# Finding the square that refutes an approximate density matrix: the π and unpaired electrons of the radical [CH]=CF

The radical C₂H₂F (SMILES [CH]=CF, with its heavy atoms numbered from the left). Bond lengths in Å: C1–C2 1.29. We keep 5 electrons in 4 localized ROHF/def2-SVP orbitals of the doublet, and freeze the other 18. Filled in the mean field: 1 = p(F), 2 = π(C1–C2). Half filled: 3 = sp(C1). Empty: 4 = π*(C1–C2).

H = Σ h_pq E_pq + ½ Σ (pq|rs) (E_pq E_rs − δ_qr E_ps), where E_pq = a†_p↑ a_q↑ + a†_p↓ a_q↓. It is defined by these rounded integrals, in millihartree, with h_pq = h_qp and (pq|rs) = (qp|rs) = (rs|pq). Any others are zero.
h11 = −2305, h22 = −1853, h33 = −1719, h44 = −1570, h12 = −70, h14 = −42, h24 = 39
(11|11) = 878, (11|22) = 274, (11|33) = 228, (11|44) = 308, (22|22) = 470, (22|33) = 417, (22|44) = 473, (33|33) = 572, (33|44) = 428, (44|44) = 504
(12|12) = 4, (13|13) = 2, (14|14) = 24, (23|23) = 18, (24|24) = 136, (34|34) = 21
(11|12) = 7, (11|14) = 102, (11|24) = −62, (22|12) = −2, (22|14) = −27, (22|24) = −2, (33|12) = −15, (33|14) = −26, (33|24) = 94, (44|14) = −26, (44|24) = −10
(12|14) = −1, (12|24) = −19, (13|23) = −2, (13|34) = −3, (14|24) = −6, (23|34) = 16

Proved bounds are rounded outwards. Means, estimates and other approximate numbers below are rounded one at a time, so a list of them can miss its exact total in the last digit, and one that shows as zero may just be small.

Several common approximations to the lowest energy E of 5 electrons aren't the energy of any state, so they can fall below E. When one does, its one- and two-electron density matrices must give a negative mean to some operator that is really nonnegative. The aim is to find a simple one, a square |A|² = A†A, since the same squares are what a rigorous lower bound would need.

## A trial state

H is small enough to diagonalize numerically, so we use the ground state and its energy to choose a short trial state, allowing up to six configurations and 20 determinants in all. For an upper bound, mix these configurations, where |22↑0⟩ means a†_1↑ a†_1↓ a†_2↑ a†_2↓ a†_3↑ acting on the vacuum, and so on:
φ1 = |22↑0⟩
φ2 = |20↑2⟩
φ3 = |2↑↑↓⟩ − 2|2↑↓↑⟩ + |2↓↑↑⟩
φ4 = |↑↓↑2⟩ − |↓↑↑2⟩
φ5 = |02↑2⟩
The determinant |22↑0⟩ has the energy −2·2305 − 2·1853 − 1719 + 878 + 470 + 4·274 + 2·228 + 2·417 − 2·4 − 2 − 18 = −6329. By the Slater–Condon rules, the lower triangle of ⟨φi|H + 6329|φj⟩ is
φ1: 0
φ2: 136, 715
φ3: −48, 48, 1479
φ4: 12, −142, 9, 1932
φ5: 24, 4, 0, −160, 2009
Take ψ = 100 φ1 − 19 φ2 + 3 φ3 − 2 φ4 − φ5. Then ⟨ψ|H + 6329|ψ⟩ = −290897 and ⟨ψ|ψ⟩ = 10424, so E ≤ −6329 − 290897/10424 ≤ −6356.9.

## Three approximations

For each excited configuration φk, let v be its matrix element with φ1, d its diagonal element in the matrix above, and s = ⟨φk|φk⟩. Second-order (Epstein–Nesbet) perturbation theory gives it the amplitude −v/d and lowers the energy by v²/d. Treating the excitations as independent solves each 2 × 2 problem with φ1 exactly, which lowers the energy by √((d/2s)² + v²/s) − d/2s. The coupled electron pair approximation CEPA(0) keeps the couplings between the excitations, and solves Σ_l K_kl t_l = −v_k, with K the excited configurations' block of the matrix above. Each excitation then lowers the energy by −v t. We confine all three methods to these configurations, which we picked from the single and double excitations of φ1 in the ground state.

| configuration | v | d | s | second order | independent | CEPA(0) t | −v t |
| --- | --- | --- | --- | --- | --- | --- | --- |
| φ2 | 136 | 715 | 1 | 25.87 | 24.99 | −0.1971 | 26.81 |
| φ3 | −48 | 1479 | 6 | 1.56 | 1.55 | 0.039 | 1.87 |
| φ4 | 12 | 1932 | 2 | 0.07 | 0.07 | −0.022 | 0.26 |
| φ5 | 24 | 2009 | 1 | 0.29 | 0.29 | −0.0133 | 0.32 |

The energies are about −6356.8 from second-order perturbation theory, −6355.9 from independent excitations and −6358.3 from CEPA(0). Diagonalizing gives E ≈ −6357.1 (computed, not proved), so one of them is too low. Consider CEPA(0).

## Its density matrices

The linear equations make ⟨u|H − E₁|u⟩ stationary, for u = φ1 + Σ t φ and E₁ the energy of φ1, and its value is then Σ v t. So the method's energy is Σ w ⟨u|H|u⟩ for these unnormalized vectors u and weights w, with the amplitudes rounded:
u1 = φ1 − 0.197 φ2 + 0.039 φ3 − 0.022 φ4 − 0.013 φ5, with w = 1
u2 = φ1, with w = −0.049072
The last weight makes Σ w ⟨u|u⟩ = 1. With these rounded amplitudes, taking the means of all one- and two-electron operators by the same rule gives the energy −6358.3 and the occupations (1.999, 1.912, 1.000, 0.089), after rounding. Only φ1 has a negative weight. So a square can be negative only if it is smaller on u1 than on φ1, for their lengths.

## The search

Let P_pp = a_p↓ a_p↑ and P_pq = a_q↓ a_p↑ + a_p↓ a_q↑ remove singlet pairs, let R_pq = (√2 a_q↑ a_p↑, a_q↓ a_p↑ + a_q↑ a_p↓, √2 a_q↓ a_p↓) remove a triplet pair, and let S_pq = ½ a_p† σ a_q, with σ the Pauli matrices. Write P12 for P_pq with p = 1 and q = 2, and so on, and sum a vector's square over its components. Squares of the P and R make up the D condition, those of their adjoints the Q condition, and those of the E and S the G condition. In each of the six types P, R, P†, R†, E and S, start from an operator A that annihilates φ1, and an operator B that takes φ1, or another configuration, to the same place as A takes an excited configuration. The mean of |A + cB|² is least at c = −⟨A†B⟩/⟨B†B⟩, where it is ⟨A†A⟩ − ⟨A†B⟩²/⟨B†B⟩. To find such pairs, compute these means for every A that annihilates φ1 and every B of its type that doesn't, apart from the E_pp and S_pp.

Of the 19 pairs with |⟨A†B⟩| > 0.02 and ⟨B†B⟩ > 0.1, the table has the eight with the largest ⟨A†B⟩²/⟨B†B⟩, taking at most two of each type.

| A | B | ⟨A†A⟩ | ⟨A†B⟩ | ⟨B†B⟩ | least mean |
| --- | --- | --- | --- | --- | --- |
| P34 | P23 | 0.0536 | −0.1400 | 0.9653 | 0.0333 |
| P44 | P22 | 0.0399 | −0.1970 | 0.9511 | −0.0009 |
| P22† | P44† | 0.0388 | −0.1970 | 0.9509 | −0.0020 |
| P23† | P34† | 0.05298 | −0.14005 | 0.96462 | 0.0326 |
| R23† | R34† | 0.12244 | −0.14005 | 2.85735 | 0.1156 |
| E23 | E43 | 0.05298 | −0.14005 | 0.96462 | 0.0326 |
| E24 | E42 | 0.0786 | −0.3940 | 1.9019 | −0.0030 |
| S24 | S42 | 0.0635 | 0.2955 | 1.4310 | 0.0025 |

An operator can take part in several excitations, and then it needs a partner for each. So in each type, take up to ten operators from the leading pairs, and try every set of two to four of them that has an A and a B and is connected by means above 0.02 in size. The best set is the one whose matrix of means ⟨X†Y⟩ has the lowest eigenvalue, after a penalty for each extra operator. Of the 29 sets tried, here is the best in each type, unless it has only two operators, with the lower triangle of its matrix of means.

For removing a singlet pair:
P44: 0.0399
P22: −0.1970, 0.9511
P12: 0.0440, 0.0006, 1.9129
Before rounding, its lowest eigenvalue is about −0.0018.

For moving an electron:
E24: 0.0786
E41: 0.0440, 1.9110
E42: −0.3940, 0.0000, 1.9019
Before rounding, its lowest eigenvalue is about −0.0039.

For moving an electron with a spin matrix:
S14: 0.0010
S24: −0.0069, 0.0635
S41: 0.0195, −0.0330, 1.4332
S42: −0.0330, 0.2955, 0.0000, 1.4310
Before rounding, its lowest eigenvalue is about −0.0001.

## A negative square

Among the best sets of each type, the most negative eigenvalue is about −0.0039, and comes from moving an electron. Rounding its eigenvector gives the square
|E24 − 0.02 E41 + 0.21 E42|²
Its matrix elements ⟨u|·|u⟩ in u1 and u2 are about 0.00035 and 0.08900. With their weights these add up to about −0.00402, and exact arithmetic confirms that the sum is negative. In ψ, which is a real state, the same square has the mean 0.00077.

## Result

So it is proved that no state, pure or mixed, has these density matrices: they break the G condition. The lowest eigenvalues of the whole D, Q and G matrices, in these operators, are about −0.0020, −0.0020 and −0.0039. Imposing all three conditions and minimizing gives a lower bound of about −6358.6 (computed, not proved), which is 0.3 below the approximate energy. So these squares rule out the method's density matrices, but this bound doesn't rule out its energy.

# The same method for two N–H σ bonds of hydrazine with its H3–N1–N2–H5 dihedral at 30°

Hydrazine (H₄N₂, SMILES NN, with its heavy atoms numbered from the left), turned about its N1–N2 bond so that the dihedral H3–N1–N2–H5 is 30° (from 81°). Bond lengths in Å: N2–H5, N2–H6 1.02. We keep 4 electrons in 4 localized RHF/cc-pVDZ orbitals, and freeze the other 14. Filled in the mean field: 1 = σ(N2–H6), 2 = σ(N2–H5). Empty: 3 = σ*(N2–H6), 4 = σ*(N2–H5).

H = Σ h_pq E_pq + ½ Σ (pq|rs) (E_pq E_rs − δ_qr E_ps), where E_pq = a†_p↑ a_q↑ + a†_p↓ a_q↓. It is defined by these rounded integrals, in units of 10 millihartree, with h_pq = h_qp and (pq|rs) = (qp|rs) = (rs|pq). Any others are zero.
h11 = −251, h22 = −251, h33 = −148, h44 = −148, h12 = −22, h13 = −27, h14 = −5, h23 = −5, h24 = −27, h34 = −3
(11|11) = 77, (11|22) = 48, (11|33) = 68, (11|44) = 46, (22|22) = 78, (22|33) = 46, (22|44) = 68, (33|33) = 66, (33|44) = 44, (44|44) = 66
(12|12) = 2, (13|13) = 17, (14|14) = 2, (23|23) = 2, (24|24) = 17, (34|34) = 2
(11|12) = 3, (11|13) = 5, (11|23) = 3, (11|24) = 12, (22|12) = 3, (22|13) = 12, (22|14) = 3, (22|24) = 5, (33|12) = 2, (33|13) = 2, (33|23) = 2, (33|24) = 12, (33|34) = −1, (44|12) = 2, (44|13) = 12, (44|14) = 2, (44|24) = 2, (44|34) = −1
(12|13) = 1, (12|14) = 2, (12|23) = 2, (12|24) = 1, (12|34) = 2, (13|23) = −1, (13|24) = 6, (13|34) = −1, (14|23) = 1, (14|24) = −1, (14|34) = 2, (23|34) = 2, (24|34) = −1

Several common approximations to the lowest energy E of 4 electrons aren't the energy of any state, so they can fall below E.

## A trial state

H is small enough to diagonalize numerically, so we use the ground state and its energy to choose a short trial state, allowing up to six configurations and 20 determinants in all. For an upper bound, mix these configurations, where |↑↓02⟩ means a†_1↑ a†_2↓ a†_4↑ a†_4↓ acting on the vacuum, and so on:
φ1 = |2200⟩
φ2 = |2002⟩
φ3 = |0220⟩
φ4 = |↑↑↓↓⟩ + |↑↓↑↓⟩ − 2|↑↓↓↑⟩ − 2|↓↑↑↓⟩ + |↓↑↓↑⟩ + |↓↓↑↑⟩
φ5 = |↑↓02⟩ − |↓↑02⟩
φ6 = |↑↓20⟩ − |↓↑20⟩
The determinant |2200⟩ has the energy −2·251 − 2·251 + 77 + 78 + 4·48 − 2·2 = −661. By the Slater–Condon rules, the lower triangle of ⟨φi|H + 661|φj⟩ is
φ1: 0
φ2: 17, 186
φ3: 17, 0, 187
φ4: −36, −24, −24, 2376
φ5: 2, −28, 0, −24, 376
φ6: 2, 0, −28, −24, 4, 376
Take ψ = 200 φ1 − 18 φ2 − 18 φ3 + 3 φ4 − 2 φ5 − 2 φ6. Then ⟨ψ|H + 661|ψ⟩ = −144196 and ⟨ψ|ψ⟩ = 40772, so E ≤ −661 − 144196/40772 ≤ −664.53.

## Three approximations

| configuration | v | d | s | second order | independent | CEPA(0) t | −v t |
| --- | --- | --- | --- | --- | --- | --- | --- |
| φ2 | 17 | 186 | 1 | 1.554 | 1.541 | −0.0914 | 1.554 |
| φ3 | 17 | 187 | 1 | 1.545 | 1.533 | −0.0909 | 1.545 |
| φ4 | −36 | 2376 | 12 | 0.545 | 0.544 | 0.01308 | 0.471 |
| φ5 | 2 | 376 | 2 | 0.011 | 0.011 | −0.011 | 0.022 |
| φ6 | 2 | 376 | 2 | 0.011 | 0.011 | −0.011 | 0.022 |

The energies are about −664.67 from second-order perturbation theory, −664.64 from independent excitations and −664.61 from CEPA(0). Diagonalizing gives E ≈ −664.63 (computed, not proved), so two of them are too low. Consider second-order perturbation theory.

## Its density matrices

For u = φ1 + t φk, and E₁ the energy of φ1, ⟨u|H − E₁|u⟩ is 2tv + t²d, which is −v²/d at t = −v/d. So the method's energy is Σ w ⟨u|H|u⟩ for these unnormalized vectors u and weights w, with the amplitudes rounded:
u1 = φ1 − 0.091 φ2, with w = 1
u2 = φ1 − 0.091 φ3, with w = 1
u3 = φ1 + 0.015 φ4, with w = 1
u4 = φ1 − 0.005 φ5, with w = 1
u5 = φ1 − 0.005 φ6, with w = 1
u6 = φ1, with w = −4.019362
With these rounded amplitudes, taking the means of all one- and two-electron operators by the same rule gives the energy −664.67 and the occupations (1.981, 1.981, 0.019, 0.019), after rounding. Only φ1 has a negative weight. So a square can be negative only if it is smaller on the other vectors, taken together, than on φ1, for their lengths.

## The search

Of the 18 pairs with |⟨A†B⟩| > 0.02 and ⟨B†B⟩ > 0.1, the table has the eight with the largest ⟨A†B⟩²/⟨B†B⟩, taking at most two of each type.

| A | B | ⟨A†A⟩ | ⟨A†B⟩ | ⟨B†B⟩ | least mean |
| --- | --- | --- | --- | --- | --- |
| P33 | P11 | 0.00833 | −0.09100 | 0.98892 | 0.0000 |
| P44 | P22 | 0.00833 | −0.09100 | 0.98892 | 0.0000 |
| P11† | P33† | 0.0083 | −0.0910 | 0.9890 | −0.0001 |
| P22† | P44† | 0.0083 | −0.0910 | 0.9890 | −0.0001 |
| E13 | E31 | 0.02066 | −0.18200 | 1.98194 | 0.0039 |
| E24 | E42 | 0.02066 | −0.18200 | 1.98194 | 0.0039 |
| S13 | S31 | 0.0128 | 0.1365 | 1.4838 | 0.0002 |
| S24 | S42 | 0.0128 | 0.1365 | 1.4838 | 0.0002 |

Of the 28 sets tried, here is the best in each type, unless it has only two operators, with the lower triangle of its matrix of means.

For moving an electron:
E13: 0.0207
E24: 0.0000, 0.0207
E31: −0.1820, −0.0900, 1.9819
E42: −0.0900, −0.1820, 0.0000, 1.9819
Before rounding, its lowest eigenvalue is about −0.0164.

For moving an electron with a spin matrix:
S13: 0.0128
S24: 0.0000, 0.0128
S31: 0.1365, 0.0225, 1.4838
S42: 0.0225, 0.1365, 0.0000, 1.4838
Before rounding, its lowest eigenvalue is about −0.0042.

## A negative square

Among the best sets of each type, the most negative eigenvalue is about −0.0164, and comes from moving an electron. Rounding its eigenvector gives the square
|E13 + E24 + 0.14 E31 + 0.14 E42|²
Its matrix elements ⟨u|·|u⟩ in u1, u2, u3, u4, u5 and u6 are about 0.04433, 0.04433, 0.03626, 0.07845, 0.07845 and 0.07840. With their weights these add up to about −0.03330, and exact arithmetic confirms that the sum is negative. In ψ, which is a real state, the same square has the mean 0.00190.

## Result

So it is proved that no state, pure or mixed, has these density matrices: they break the G condition. The lowest eigenvalues of the whole D, Q and G matrices, in these operators, are about −0.0008, −0.0014 and −0.0165. Imposing all three conditions and minimizing gives a lower bound of about −664.71 (computed, not proved), which is 0.04 below the approximate energy. So these squares rule out the method's density matrices, but this bound doesn't rule out its energy.

# The same method for two Si–H σ bonds and one lone pair of silanol with its Si–H6 bond stretched to 2.10 Å

Silanol (H₄OSi, SMILES O[SiH3]), with its Si–H6 bond stretched from 1.46 to 2.10 Å. Bond lengths in Å: Si–H4 1.46. We keep 6 electrons in 5 delocalized RHF/cc-pVDZ orbitals, named by their main parts, and freeze the other 20. Filled in the mean field: 1 = σ(Si–H4), 2 = p(O) + σ(Si–H6), 3 = σ(Si–H6). Empty: 4 = σ*(Si–H6), 5 = σ*(Si–H4). Only the repulsion integrals that round to at least 30 millihartree in size are kept, and the mean field of the others is included in h.

H = Σ h_pq E_pq + ½ Σ (pq|rs) (E_pq E_rs − δ_qr E_ps), where E_pq = a†_p↑ a_q↑ + a†_p↓ a_q↓. It is defined by these rounded integrals, in units of 10 millihartree, with h_pq = h_qp and (pq|rs) = (qp|rs) = (rs|pq). Any others are zero.
h11 = −213, h22 = −210, h33 = −177, h44 = −163, h55 = −149, h12 = 5, h13 = 2, h14 = −6, h15 = 1, h23 = 7, h25 = −6, h34 = −15, h35 = 1, h45 = −8
(11|11) = 50, (11|22) = 30, (11|33) = 28, (11|44) = 29, (11|55) = 45, (22|22) = 56, (22|33) = 27, (22|44) = 28, (22|55) = 29, (33|33) = 40, (33|44) = 39, (33|55) = 27, (44|44) = 41, (44|55) = 29, (55|55) = 44
(12|12) = 7, (13|13) = 5, (15|15) = 9, (23|23) = 6, (34|34) = 10, (35|35) = 3
(11|12) = 6, (11|13) = −8, (11|15) = −4, (11|23) = −3, (11|34) = 6, (11|35) = 4, (11|45) = 4, (22|12) = −11, (22|13) = 3, (22|14) = 3, (22|23) = −10, (22|24) = −3, (22|25) = 6, (22|34) = 5, (22|35) = −3, (33|13) = 3, (33|23) = 5, (33|34) = −6, (44|13) = 3, (44|15) = 3, (44|23) = 5, (44|34) = −4, (55|12) = 4, (55|13) = −6, (55|15) = −4, (55|34) = 6, (55|35) = 3, (55|45) = 3
(12|13) = −3, (12|23) = 4, (12|25) = −3, (13|15) = 3, (15|35) = −3, (23|34) = −3, (24|34) = 3

Several common approximations to the lowest energy E of 6 electrons aren't the energy of any state, so they can fall below E.

## A trial state

H is small enough to diagonalize numerically, so we use the ground state and its energy to choose a short trial state, allowing up to six configurations and 20 determinants in all. For an upper bound, mix these configurations, where |2↑↓20⟩ means a†_1↑ a†_1↓ a†_2↑ a†_3↓ a†_4↑ a†_4↓ acting on the vacuum, and so on:
φ1 = |22200⟩
φ2 = |22020⟩
φ3 = |02202⟩
φ4 = |2↑↓20⟩ − |2↓↑20⟩
φ5 = |↑2↓02⟩ − |↓2↑02⟩
φ6 = |22002⟩
The determinant |22200⟩ has the energy −2·213 − 2·210 − 2·177 + 50 + 56 + 40 + 4·30 + 4·28 + 4·27 − 2·7 − 2·5 − 2·6 = −750. By the Slater–Condon rules, the lower triangle of ⟨φi|H + 750|φj⟩ is
φ1: 0
φ2: 10, 59
φ3: 9, 0, 132
φ4: −6, 2, 0, 158
φ5: 6, 0, −4, 0, 248
φ6: 3, 0, 5, 0, −26, 140
Take ψ = 100 φ1 − 16 φ2 − 7 φ3 + 4 φ4 − 3 φ5 − 2 φ6. Then ⟨ψ|H + 750|ψ⟩ = −27904 and ⟨ψ|ψ⟩ = 10359, so E ≤ −750 − 27904/10359 ≤ −752.69.

## Three approximations

| configuration | v | d | s | second order | independent | CEPA(0) t | −v t |
| --- | --- | --- | --- | --- | --- | --- | --- |
| φ2 | 10 | 59 | 1 | 1.695 | 1.649 | −0.1709 | 1.709 |
| φ3 | 9 | 132 | 1 | 0.614 | 0.611 | −0.0681 | 0.613 |
| φ4 | −6 | 158 | 2 | 0.228 | 0.227 | 0.0401 | 0.241 |
| φ5 | 6 | 248 | 2 | 0.145 | 0.145 | −0.0278 | 0.167 |
| φ6 | 3 | 140 | 1 | 0.064 | 0.064 | −0.024 | 0.072 |

The energies are about −752.75 from second-order perturbation theory, −752.70 from independent excitations and −752.80 from CEPA(0). Diagonalizing gives E ≈ −752.76 (computed, not proved), so one of them is too low. Consider CEPA(0).

## Its density matrices

The linear equations make ⟨u|H − E₁|u⟩ stationary, for u = φ1 + Σ t φ and E₁ the energy of φ1, and its value is then Σ v t. So the method's energy is Σ w ⟨u|H|u⟩ for these unnormalized vectors u and weights w, with the amplitudes rounded:
u1 = φ1 − 0.171 φ2 − 0.068 φ3 + 0.04 φ4 − 0.028 φ5 − 0.024 φ6, with w = 1
u2 = φ1, with w = −0.039209
With these rounded amplitudes, taking the means of all one- and two-electron operators by the same rule gives the energy −752.80 and the occupations (1.989, 1.997, 1.936, 0.065, 0.014), after rounding. Only φ1 has a negative weight. So a square can be negative only if it is smaller on u1 than on φ1, for their lengths.

## The search

Of the 24 pairs with |⟨A†B⟩| > 0.02 and ⟨B†B⟩ > 0.1, the table has the eight with the largest ⟨A†B⟩²/⟨B†B⟩, taking at most two of each type.

| A | B | ⟨A†A⟩ | ⟨A†B⟩ | ⟨B†B⟩ | least mean |
| --- | --- | --- | --- | --- | --- |
| P44 | P33 | 0.03244 | −0.17100 | 0.96541 | 0.0022 |
| P55 | P11 | 0.0068 | −0.0680 | 0.9938 | 0.0021 |
| P23† | P44† | 0.0064 | −0.0800 | 0.9676 | −0.0002 |
| P33† | P44† | 0.0298 | −0.1710 | 0.9676 | −0.0004 |
| E15 | E51 | 0.0108 | −0.1360 | 1.9865 | 0.0015 |
| E34 | E43 | 0.0617 | −0.3420 | 1.9324 | 0.0012 |
| S15 | S51 | 0.0081 | 0.1020 | 1.4898 | 0.0011 |
| S34 | S43 | 0.0463 | 0.2565 | 1.4493 | 0.0009 |

Of the 58 sets tried, here is the best in each type, unless it has only two operators, with the lower triangle of its matrix of means.

For removing a singlet pair:
P44: 0.0324
P33: −0.1710, 0.9654
P23: −0.0800, 0.0000, 1.9388
Before rounding, its lowest eigenvalue is about −0.0011.

For adding a singlet pair:
P33†: 0.0298
P44†: −0.1710, 0.9676
P55†: −0.0240, 0.0041, 0.9932
Before rounding, its lowest eigenvalue is about −0.0009.

For moving an electron:
E34: 0.0617
E42: −0.0800, 1.9351
E43: −0.3420, 0.0000, 1.9324
Before rounding, its lowest eigenvalue is about −0.0021.

For moving an electron with a spin matrix:
S34: 0.0463
S42: 0.0600, 1.4513
S43: 0.2565, 0.0000, 1.4493
Before rounding, its lowest eigenvalue is about −0.0016.

## A negative square

Among the best sets of each type, the most negative eigenvalue is about −0.0021, and comes from moving an electron. Rounding its eigenvector gives the square
|E34 + 0.04 E42 + 0.18 E43|²
Its matrix elements ⟨u|·|u⟩ in u1 and u2 are about 0.000534 and 0.068000. With their weights these add up to about −0.00213, and exact arithmetic confirms that the sum is negative. In ψ, which is a real state, the same square has the mean 0.00116.

## Result

So it is proved that no state, pure or mixed, has these density matrices: they break the G condition. The lowest eigenvalues of the whole D, Q and G matrices, in these operators, are about −0.0011, −0.0011 and −0.0022. Imposing all three conditions and minimizing gives a lower bound of about −752.84 (computed, not proved), which is 0.04 below the approximate energy. So these squares rule out the method's density matrices, but this bound doesn't rule out its energy.

# The same method for two Si–H σ bonds and one lone pair of silanol with its Si–H6 bond stretched to 3.10 Å

Silanol (H₄OSi, SMILES O[SiH3]), with its Si–H6 bond stretched from 1.46 to 3.10 Å. Bond lengths in Å: Si–H4 1.46. We keep 6 electrons in 5 delocalized RHF/cc-pVDZ orbitals, named by their main parts, and freeze the other 20. Filled in the mean field: 1 = σ(Si–H4) − p(O), 2 = σ(Si–H4) + p(O), 3 = σ(Si–H6). Empty: 4 = σ*(Si–H6), 5 = σ*(Si–H4). Only the repulsion integrals that round to at least 30 millihartree in size are kept, and the mean field of the others is included in h.

H = Σ h_pq E_pq + ½ Σ (pq|rs) (E_pq E_rs − δ_qr E_ps), where E_pq = a†_p↑ a_q↑ + a†_p↓ a_q↓. It is defined by these rounded integrals, in units of 10 millihartree, with h_pq = h_qp and (pq|rs) = (qp|rs) = (rs|pq). Any others are zero.
h11 = −211, h22 = −207, h33 = −146, h44 = −156, h55 = −142, h12 = 5, h13 = 4, h14 = −5, h23 = 5, h24 = 5, h25 = −6, h34 = −21, h35 = −5, h45 = −7
(11|11) = 49, (11|22) = 34, (11|33) = 20, (11|44) = 27, (11|55) = 45, (22|22) = 56, (22|33) = 19, (22|44) = 26, (22|55) = 31, (33|33) = 37, (33|44) = 33, (33|55) = 21, (44|44) = 35, (44|55) = 27, (55|55) = 45
(12|12) = 11, (15|15) = 9, (25|25) = 3, (34|34) = 12
(11|12) = 8, (11|13) = −4, (11|15) = −4, (11|23) = −3, (11|34) = 8, (11|35) = 3, (11|45) = 4, (22|12) = −12, (22|14) = 3, (22|23) = −5, (22|24) = −5, (22|25) = 6, (22|34) = 7, (33|23) = 3, (33|34) = −8, (44|15) = 3, (55|12) = 7, (55|13) = −4, (55|15) = −4, (55|25) = −3, (55|34) = 8, (55|45) = 3
(12|13) = −3, (12|25) = −4, (12|45) = 3, (15|25) = 3

Several common approximations to the lowest energy E of 6 electrons aren't the energy of any state, so they can fall below E.

## A trial state

H is small enough to diagonalize numerically, so we use the ground state and its energy to choose a short trial state, allowing up to six configurations and 20 determinants in all. For an upper bound, mix these configurations, where |22↑↓0⟩ means a†_1↑ a†_1↓ a†_2↑ a†_2↓ a†_3↑ a†_4↓ acting on the vacuum, and so on:
φ1 = |22200⟩
φ2 = |22020⟩
φ3 = |02202⟩
φ4 = |22↑↓0⟩ − |22↓↑0⟩
φ5 = |↑↓202⟩ − |↓↑202⟩
φ6 = |20202⟩
The determinant |22200⟩ has the energy −2·211 − 2·207 − 2·146 + 49 + 56 + 37 + 4·34 + 4·20 + 4·19 − 2·11 = −716. By the Slater–Condon rules, the lower triangle of ⟨φi|H + 716|φj⟩ is
φ1: 0
φ2: 12, 34
φ3: 9, 0, 142
φ4: 2, 18, 0, 52
φ5: −6, 0, 8, 0, 302
φ6: 3, 0, 11, 0, 48, 175
Take ψ = 50 φ1 − 17 φ2 − 3 φ3 + 3 φ4 + φ5 − φ6. Then ⟨ψ|H + 716|ψ⟩ = −13265 and ⟨ψ|ψ⟩ = 2819, so E ≤ −716 − 13265/2819 ≤ −720.70.

## Three approximations

| configuration | v | d | s | second order | independent | CEPA(0) t | −v t |
| --- | --- | --- | --- | --- | --- | --- | --- |
| φ2 | 12 | 34 | 1 | 4.235 | 3.809 | −0.4072 | 4.886 |
| φ3 | 9 | 142 | 1 | 0.570 | 0.568 | −0.0632 | 0.569 |
| φ4 | 2 | 52 | 2 | 0.077 | 0.077 | 0.1025 | −0.205 |
| φ5 | −6 | 302 | 2 | 0.119 | 0.119 | 0.0247 | 0.148 |
| φ6 | 3 | 175 | 1 | 0.051 | 0.051 | −0.020 | 0.060 |

The energies are about −721.05 from second-order perturbation theory, −720.62 from independent excitations and −721.46 from CEPA(0). Diagonalizing gives E ≈ −721.02 (computed, not proved), so two of them are too low. Consider CEPA(0).

## Its density matrices

The linear equations make ⟨u|H − E₁|u⟩ stationary, for u = φ1 + Σ t φ and E₁ the energy of φ1, and its value is then Σ v t. So the method's energy is Σ w ⟨u|H|u⟩ for these unnormalized vectors u and weights w, with the amplitudes rounded:
u1 = φ1 − 0.407 φ2 − 0.063 φ3 + 0.102 φ4 + 0.025 φ5 − 0.02 φ6, with w = 1
u2 = φ1, with w = −0.192076
With these rounded amplitudes, taking the means of all one- and two-electron operators by the same rule gives the energy −721.46 and the occupations (1.991, 1.998, 1.648, 0.352, 0.011), after rounding. Only φ1 has a negative weight. So a square can be negative only if it is smaller on u1 than on φ1, for their lengths.

## The search

Of the 30 pairs with |⟨A†B⟩| > 0.02 and ⟨B†B⟩ > 0.1, the table has the eight with the largest ⟨A†B⟩²/⟨B†B⟩, taking at most two of each type.

| A | B | ⟨A†A⟩ | ⟨A†B⟩ | ⟨B†B⟩ | least mean |
| --- | --- | --- | --- | --- | --- |
| P34 | P33 | 0.04162 | 0.20400 | 0.81354 | −0.0095 |
| P44 | P33 | 0.1656 | −0.4070 | 0.8135 | −0.0380 |
| R14 | R13 | 1.0563 | 0.3629 | 4.9161 | 1.0295 |
| P33† | P44† | 0.1656 | −0.4070 | 0.8135 | −0.0380 |
| P34† | P44† | 0.04162 | −0.20400 | 0.81354 | −0.0095 |
| R35† | R45† | 1.0563 | −0.3629 | 4.9100 | 1.0295 |
| E34 | E43 | 0.3729 | −0.8140 | 1.6687 | −0.0242 |
| S34 | S43 | 0.2485 | 0.6105 | 1.2203 | −0.0569 |

Of the 28 sets tried, the best in each type has only two operators.

## A negative square

Among the best sets of each type, the most negative eigenvalue is about −0.0459, and comes from moving an electron with a spin matrix. Rounding its eigenvector gives the square
|S34 − 0.48 S43|²
Its matrix elements ⟨u|·|u⟩ in u1 and u2 are about 0.009935 and 0.345600. With their weights these add up to about −0.05645, and exact arithmetic confirms that the sum is negative. In ψ, which is a real state, the same square has the mean 0.02754.

## Result

So it is proved that no state, pure or mixed, has these density matrices: they break the G condition. The lowest eigenvalues of the whole D, Q and G matrices, in these operators, are about −0.0365, −0.0365 and −0.0681. Imposing all three conditions and minimizing gives a lower bound of about −721.09 (computed, not proved), which rules out the approximate energy too, by 0.37.